Exactly solvable pieces for the spin-1/2 Heisenberg model on a modulated triangular lattice, J = (1/2, −1, 1, 1/2)

Spins 1/2 sit on an infinite triangular lattice with a periodic pattern of couplings. Its 2D cell has four sites (A1 to A3, B), and B(1,−1) is B shifted by (1,−1) cells. Each cell's twelve bonds form four symmetry classes:
class 1, J₁ = 1/2: A1–B, A2–B, A3–B(1,−1) (making three-arm stars)
class 2, J₂ = −1: A1–A2(0,1), A1–A3(0,1), A2–A3 (making triangles)
class 3, J₃ = 1: A1–B(1,0), A2–B(0,−1), A3–B (making three-arm stars)
class 4, J₄ = 1/2: A1–A2(1,0), A1–A3, A2–A3(−1,0) (making triangles)
H = Σ J Sᵢ·Sⱼ counts each bond once, with ħ = 1. Bound the ground-state energy per site, e.

Decimal bounds are rounded outwards (lower ones down, upper ones up). Gaps and percentages come from the printed numbers.

Let cₖ be the mean of ⟨S·S⟩ over class k. The classes have 3/4, 3/4, 3/4 and 3/4 bonds per site, so e = (3/8)c₁ − (3/4)c₂ + (3/4)c₃ + (3/8)c₄. An operator inequality on a small piece, averaged over its symmetry copies, constrains c₁, c₂, c₃ and c₄ in any state. Minimizing e under such constraints gives a lower bound. A piece's sites are numbered as listed, and a sum of spins shares its letter with its quantum number.

Single bonds allow −3/4 ≤ c₁, c₂, c₃, c₄ ≤ 1/4, so e ≥ −21/16, with the optimum c = (−3/4, 1/4, −3/4, −3/4).

Stars.
(a) On the four-arm star {A1, A3, B, A2(1,0), B(1,0)}, K = S₂+S₃+S₄+S₅ and T = S₁+K give S₁·K = (1/2)T(T+1) − (1/2)K(K+1) − 3/8, with minimum −3/2 at (K, T) = (2, 3/2) (next −1 at (1, 1/2), then 0 at (0, 1/2)). Its bonds 1–3 (class 1), 1–5 (class 3) and 1–2, 1–4 (class 4) give c₁ + c₃ + 2c₄ ≥ −3/2, which the last optimum's −3 violates.
(b) The four-arm star {B, A1, A3, A1(−1,0), A2(0,1)} has the levels of (a). Its bonds 1–2 (class 1) and 1–3, 1–4, 1–5 (class 3) give c₁ + 3c₃ ≥ −3/2, which the last optimum's −3 violates.
By c₂ ≤ 1/4, (a) and (b), e = (3/4)(−c₂) + (3/16)(c₁ + c₃ + 2c₄) + (3/16)(c₁ + 3c₃) ≥ −3/16 − 9/32 − 9/32 = −3/4, now at c = (−1/4, 1/4, −5/12, −5/12).

Simplices.
(c) On the triangle {A1, A3, B}, T = S₁+S₂+S₃ gives S₁·S₂ + S₁·S₃ + S₂·S₃ = (1/2)T(T+1) − 9/8, with minimum −3/4 at T = 1/2 (next 3/4 at 3/2). Its bonds 1–3 (class 1), 2–3 (class 3) and 1–2 (class 4) give c₁ + c₃ + c₄ ≥ −3/4, which the last optimum's −13/12 violates.
The new optimum also rests on a piece of an earlier kind.
(d) On the three-arm star {B, A3, A1(−1,0), A2(0,1)}, K = S₂+S₃+S₄ and T = S₁+K give S₁·K = (1/2)T(T+1) − (1/2)K(K+1) − 3/8, with minimum −5/4 at (K, T) = (3/2, 1) (next −3/4 at (1/2, 0), then 1/4 at (1/2, 1)). Its three bonds of class 3 give 3c₃ ≥ −5/4, which the last optimum's −5/4 just meets.
By c₂ ≤ 1/4, (d) and (c), e = (3/4)(−c₂) + (1/8)(3c₃) + (3/8)(c₁ + c₃ + c₄) ≥ −3/16 − 5/32 − 9/32 = −5/8, now at c = (−1/4, 1/4, −5/12, −1/12).

Complete multipartite pieces gain nothing, as c = (−1/4, 1/4, −5/12, −1/12) still satisfies all 4 inequalities kept for these pieces, which aren't listed here.

Pieces with weighted inner bonds.
(e) On the triangle {A1, B, A2(0,1)}, K = S₂+S₃ and T = S₁+K give −2S₁·K + S₂·S₃ = −T(T+1) + (3/2)K(K+1), with minimum −3/4 at (K, T) = (0, 1/2) and (1, 3/2) (next 9/4 at (1, 1/2)). Its bonds 1–2 (class 1), 1–3 (class 2) and 2–3 (class 3), counted with their weights, give −2c₁ − 2c₂ + c₃ ≥ −3/4, which the last optimum's −5/12 satisfies.
(f) On the three-triangle windmill {B, A1, A3, A2, A1(−1,0), A2(0,1), A3(−1,1)}, K = S₂+S₃, L = S₄+S₅, M = S₆+S₇, N = K+L+M and T = S₁+N give 2S₁·N + S₆·S₇ + S₄·S₅ + S₂·S₃ = T(T+1) − N(N+1) + (1/2)M(M+1) + (1/2)L(L+1) + (1/2)K(K+1) − 3, with minimum −13/4 at (K, L, M, N, T) = (0, 0, 1, 1, 1/2), (0, 1, 1, 2, 3/2) and (1, 1, 1, 3, 5/2) (next −9/4), up to swapping like groups of sites. Its bonds 1–2, 1–4, 1–7 (class 1), 1–3, 1–5, 1–6 (class 3) and 2–3, 4–5, 6–7 (class 4), counted with their weights, give 6c₁ + 6c₃ + 3c₄ ≥ −13/4, which the last optimum's −17/4 violates.
The new optimum also rests on a piece of an earlier kind.
(g) The triangle {A1, A3, A2(1,0)} has the levels of (c). Its three bonds of class 4 give 3c₄ ≥ −3/4, which the last optimum's −1/4 satisfies.
By c₂ ≤ 1/4, (g), (e) and (f), e = (1/2)(−c₂) + (1/48)(3c₄) + (1/8)(−2c₁ − 2c₂ + c₃) + (5/48)(6c₁ + 6c₃ + 3c₄) ≥ −1/8 − 1/64 − 3/32 − 65/192 = −55/96, now at c = (−1/18, 1/4, −13/36, −1/4).

Trial states give upper bounds.
Point the spins in a plane, with A1 at 0°, A2 at 40°, A3 at 30°, B at 185°, and turn them by 25° and 330° per cell along the two axes. Then c₁ = (1/12)cos 145° + (1/12)cos 150° + (1/12)cos 175°, c₂ = (1/12)cos 0° + (1/6)cos 10°, c₃ = (1/12)cos 150° + (1/12)cos 155° + (1/12)cos 175° and c₄ = (1/12)cos 30° + (1/12)cos 35° + (1/12)cos 65°, so e ≤ −0.3765.
Put B down and A1, A2 and A3 up in every cell. Then 3 of 3, 0 of 3, 3 of 3 and 0 of 3 bonds are antiparallel, so c = (−1/4, 1/4, −1/4, 1/4) and e ≤ −3/8 = −0.375.
On each antiparallel bond, with i up and j down, now apply exp(−2iθ SˣᵢSʸⱼ), and write s = sin θ, u = cos θ. These gates commute, and a partner of spin S shortens a site's mean spin by u^(2S). Summing 2S over a site's partners gives m = 2 (A1, A2, A3) and 6 (B). With g = uᵐ⁻¹, a gated bond's ⟨S·S⟩ is multiplied by gᵢgⱼ + s(gᵢ + gⱼ), and any other's by u^(2S) for each partner that its ends don't share:
  c₁ = −(1/4)u⁶ − (1/4)su − (1/4)su⁵
  c₂ = (1/4)u²
  c₃ = −(1/4)u⁶ − (1/4)su − (1/4)su⁵
  c₄ = (1/4)u²
At s = 0.25, c ≈ (−0.3197, 0.234375, −0.3197, 0.234375) and e ≤ −0.4475.

Each row keeps the pieces above it, except in the last column. Gaps run from the exact fractions above to the −0.4475 of the gated state, relative to its magnitude.
pieces added | inequalities kept for these pieces (the strongest for each left side) | e ≥ | gap | e ≥ from these and single bonds
single bonds | 8 | −1.3125 | 193% | −1.3125
stars | 34 | −0.7500 | 68% | −0.7500
simplices | 4 | −0.6250 | 40% | −0.7500
complete multipartite pieces | 4 | −0.6250 | 40% | −1.1250
pieces with weighted inner bonds | 199 | −0.5730 | 28% | −0.5745
The last column also rests on:
  c₁ + c₃ + 2c₄ ≥ −2, from equal weights on the square {A1, A3, B, A2(1,0)} (opposite corners first)
  c₁ + c₃ + 4c₄ ≥ −3/2, from weights 2 (3–4) and 1 (1–3, 1–4, 2–3, 2–4) on the braced square {B, A2(1,0), A1, A3}
  for simplices, e = (3/4)(−c₂) + (3/8)c₃ + (3/8)(c₁ + c₃ + c₄) ≥ −3/16 − 9/32 − 9/32 = −3/4
  for complete multipartite pieces, e = (3/16)c₁ + (3/4)(−c₂) + (9/16)c₃ + (3/16)(c₁ + c₃ + 2c₄) ≥ −9/64 − 3/16 − 27/64 − 3/8 = −9/8
  for pieces with weighted inner bonds, e = (1/2)(−c₂) + (1/8)(−2c₁ − 2c₂ + c₃) + (1/56)(c₁ + c₃ + 4c₄) + (17/168)(6c₁ + 6c₃ + 3c₄) ≥ −1/8 − 3/32 − 3/112 − 221/672 = −193/336
Of the inequalities kept in all rows together, 232 aren't printed above, as no bound in the table needs them.

So −0.5730 ≤ e ≤ −0.4475. The gated state leaves slack 0.0156 in c₂ ≤ 1/4, 1.4531 in (g), 0.6010 in (e) and 0.1167 in (f). Multiplied by 1/2, 1/48, 1/8 and 5/48, that is 6%, 24%, 60% and 10% of the gap of 0.1255. With e ≤ −0.4475, single bonds and the lettered inequalities force −0.390 ≤ c₁ ≤ 0.075; c₂ ≥ 0.055; −0.417 ≤ c₃ ≤ −0.026; c₄ ≥ −0.250.

Varying J₃ alone also uses:
  c₁ − 2c₂ − 2c₃ ≥ −3/4, from weights 1 (2–3) and −2 (1–2, 1–3) on the triangle {A1, A3(0,1), B(1,0)}
The bound is then a broken line:
J₃ | optimal c | e ≥
0 to 1/2 | (−13/36, 1/4, −1/18, −1/4) | −5/12 − (1/24)J₃
1/2 to 5/4 | (−1/18, 1/4, −13/36, −1/4) | −29/96 − (13/48)J₃
5/4 to 2 | (−1/12, 1/4, −5/12, −1/12) | −1/4 − (5/16)J₃